Casimir bounds for Cu₂Cr₂ as a square

Sites 1, 4 are Cu²⁺ (s = 1/2); sites 2, 3 are Cr³⁺ (s = 3/2). H = Σ J Sᵢ·Sⱼ over 4 bonds (model values, cm⁻¹):
J = 12 on 2–3
J = 10 on 1–4
J = −10 on 1–2, 3–4
Bound E₀, the lowest of its 64 energies, by splitting H into solvable pieces.

Bounds are rounded outwards (lower ones down, upper ones up). Gaps, the slack and its shares come from the printed numbers.

If H is a sum of pieces, E₀ is at least the sum of their lowest eigenvalues. S(A) sums the spins on the sites A, so S(A)² = Σ s(s+1) + 2Σ Sᵢ·Sⱼ. Two such spins of sizes a and b, coupled to c (written a ⊗ b → c), have S(A)·S(B) = [c(c+1) − a(a+1) − b(b+1)]/2. Images are under (1 4)(2 3).

Minimizing each bond, E₀ ≥ −2×10×(1/2)×(3/2) − 10×(1/2)×(1/2 + 1) − 12×(3/2)×(3/2 + 1) = −67.5. Stars such as S₁·S(2,4) gain nothing. Bicliques such as S(1,3)·S(2,4) gain nothing.

Any state's mean energy bounds E₀ from above. A collinear state with 3, 4 down satisfies every bond and gives −27 − 2×7.5 − 2.5 = −44.5. In a coupled state Sᵢ acts as gᵢS(A) (projection theorem), with g = 1 at first. Joining A to B adds the energy K times the product S(A)·S(B), where K = Σ J gᵢgⱼ over the bonds between them:
  Align S(1,2) to 2: g = 1/4 for s = 1/2 and 3/4 for s = 3/2, inner bonds −10×0.75 = −7.5.
  Align S(3,4) to 2: g = 1/4 for s = 1/2 and 3/4 for s = 3/2, inner bonds −10×0.75 = −7.5.
  S(1,2) with S(3,4), 2 ⊗ 2 → 0: product (0 − 6 − 6)/2 = −6, K = 10×(1/4)×(1/4) + 12×(3/4)×(3/4) = 7.375, energy −44.25.
So E₀ ≤ −2×7.5 − 44.25 = −59.25, with S = 0.

method | certified E₀ | relative gap to −61.6197
4 bonds | ≥ −67.500 | 9.5%
+ 4 stars | ≥ −67.500 | 9.5%
+ 1 biclique | ≥ −67.500 | 9.5%
+ mixtures of S(A)², S(B)², S(A)·S(B) (<0.1 s) | ≥ −67.500 | 9.5%
SDP, ⟨O†O⟩ ≥ 0 for O linear in the spins (4 moments, <0.1 s) | ≥ −86.042 | 40%
SDP, O quadratic (11 moments, <0.1 s) | ≥ −61.6198 | <0.001%
collinear | ≤ −44.500 | 28%
coupled | ≤ −59.250 | 3.8%
diagonalization (blocks ≤ 4, <0.1 s) | −61.6198 to −61.6197 | 0

Uncertified ⟨Sᵢ·Sⱼ⟩, averaged over images, in the ground state (coupled state in brackets): 0.66 (0.75) on 1–2, −0.57 (−0.38) on 1–4, −3.57 (−3.38) on 2–3. The last split's slack, −61.6197 + 67.5 = 5.8803, divides among its pieces by how far their means in that state (from unrounded correlations) exceed their minima:
piece | mean | minimum | share with images
12 S₂·S₃ | −42.82 | −45 | 37%
−10 S₁·S₂ | −6.56 | −7.5 | 32%
10 S₁·S₄ | −5.68 | −7.5 | 31%

Diagonalization finds S = 0 for the ground state. It puts other total spins, led by 1, above −54.289, so at least 7.3307 cm⁻¹ higher.